An acceptor in a spherical valence band without spin–orbit coupling

The Luttinger parameters are γ₁ = 1 and γ₂ = γ₃ = 0.1. With spin-1 matrices J, in effective atomic units, H = 0.7p² − 0.3(p·J)² − 1/r. Enclose E, the lowest level with total angular momentum F = 2 and odd parity, in the 3D continuum.

Bounds are rounded outwards (lower ones down, upper ones up), and each ε up to which W ≥ 0 is proved is rounded down. Gaps and percentages come from the printed numbers.

The bands' inverse masses are 0.8 and 1.4. The kinetic energy is ½p·Gp for a 9×9 matrix G, whose symmetric choice has eigenvalues 0.5 (×3), 1.1 (×5) and 2. The momenta commute, so 0.3iε_abc J_c can be added to G_ab for free, which makes them 0.8 (×8) and 2.6.

The kinetic energy is at least 0.4p², and the sector's lowest Coulomb level has n = 2, so E ≥ −1/(2·0.8·2²) ≥ −0.1563. From above, the trial function r e^(−λr) with nℓ = 2p has ⟨H⟩ = 0.52λ² − 0.5λ, and λ = 0.48 gives E ≤ −0.1201.

To prove E ≥ ε, show that H − ε has no negative eigenvalue. For a share t of the kinetic energy, write H − ε = [t(p² + λ²)/2 − 1/r] + W. The bracket is diagonal in the Sturmians, which are Coulomb functions with the common exponent λ and ⟨1/r⟩ = 1. Its entries are tλn − 1, with n = radial nodes + ℓ + 1, so only the first few are negative. W is a sum of squares ‖Xψ‖². Projecting each Xψ on a few Sturmians can only lower it, and leaves a finite matrix (Bazley–Fox).

Take t = 0.79, λ = 0.58 and ε = −0.1329, so that W = ½p·(G − 0.79)p + 0.000022. Drop the last term, which is positive. Let c₁ to c₈ be ψ's coefficients on (nℓ) = 2p, 3p, 4p, 4f, 5p, 5f, 6p, 6f. The bracket is nonnegative on all others, and on these it gives
  −0.0836c₁² + 0.3746c₂² + 0.8328c₃² + 0.8328c₄² + 1.291c₅² + 1.291c₆² + 1.7492c₇² + 1.7492c₈².
Projected on n ≤ 5, the term in p·(G − t)p adds
  0.1424(c₁ + 0.4552c₂ − 0.1134c₃ + 1.652c₄ − 0.2005c₅ + 0.7300c₆ − 0.1061c₇ + 0.3097c₈)²
  + 0.1650(c₂ + 0.4455c₃ − 0.1143c₄ − 0.4405c₅ + 1.604c₆ − 0.2331c₇ + 0.6804c₈)²
  + 0.1532(c₃ − 0.2566c₄ + 0.01497c₅ − 0.005759c₆ − 0.5232c₇ + (20√14/49)c₈)²
  + 0.02764(c₄ + 0.2772c₆ − (5/139)c₈)²
  + 0.005370(c₅ − 0.3849c₆ + (2√7/7)c₇ − (54√7/175)c₈)²
  + 0.02497(c₆ + (√2/3)c₈)²
  + 0.001450(c₇)²
  + 0.01897(c₈)².
The sum has the diagonal 0.0588, 0.569, 1.02, 1.26, 1.33, 1.82, 1.81, 2.22. Eliminating c₈ down to c₁ gives the pivots 2.22, 1.80, 1.79, 1.32, 1.25, 0.974, 0.504, 0.0085. With no negative pivots, E ≥ −0.1329.

Now every square is projected on n ≤ N + 1. The upper bound is Rayleigh–Ritz's on n ≤ N, with its own λ, and both are checked in interval arithmetic.
N | functions | λ | t | lower | upper | gap/binding | seconds, given λ
2 | 1 | 0.6 | 0.74 | −0.1333 | −0.120 | 0.10 | 0.05
3 | 2 | 0.55 | 0.798 | −0.1315 | −0.120 | 0.088 | 0.04
4 | 4 | 0.55 | 0.79 | −0.13080 | −0.13019 | 0.0047 | 0.04
6 | 8 | 0.8 | 0.4 | −0.130490 | −0.130375 | 8.8e-4 | 0.05
8 | 12 | 1 | 0.26 | −0.130422 | −0.1304063 | 1.2e-4 | 0.05
11 | 18 | 1 | 0.26 | −0.1304125 | −0.13040843 | 3.1e-5 | 0.06
15 | 26 | 1.2 | 0.18 | −0.13040952 | −0.130409054 | 3.6e-6 | 0.07
21 | 38 | 1.5 | 0.11 | −0.130409142 | −0.130409102 | 3.1e-7 | 0.05
The binding energy obeys 0.130409102 ≤ −E ≤ 0.130409142, and relative gaps use its lower end. The earlier lower bounds fall short of the best upper one by 20% (heaviest mass) and 1.9% (the worked projection).

At N = 11 and λ = 1, a small t leaves more Sturmians with tλn < 1, and a large t makes W ≥ 0 fail sooner:
t | 1/(tλ) | W ≥ 0 is proved up to ε = | lower
0.03 | 33.3 | −0.0150 | none found
0.07 | 14.3 | −0.0350 | none found
0.1 | 10.0 | −0.0500 | −0.1304147
0.26 | 3.85 | −0.1300 | −0.1304125
0.52 | 1.92 | −0.2600 | −0.261

The best Ritz function's moments (uncertified), with the first trial's in brackets, are ⟨1/r⟩ ≈ 0.261 (0.240), ⟨r⟩ ≈ 4.83 (5.21) and ⟨p²⟩ ≈ 0.291 (0.230). The weights of ℓ = 1 and 3 are 0.9489 and 0.0511.

Other levels, bounded the same way:
sector | level | lower | upper | level − E ≥ | ≤
F = 1, even | 1 | −0.53225 | −0.53223 | −0.40185 | −0.40182
F = 3, even | 1 | −0.05799 | −0.05798 | 0.07241 | 0.07243

Varying a factor on γ₂ and γ₃:
factor | binding at least | at most
0.3 | 0.12453 | 0.12454
0.6 | 0.12593 | 0.12594
0.9 | 0.12901 | 0.12902
1 | 0.13040 | 0.13041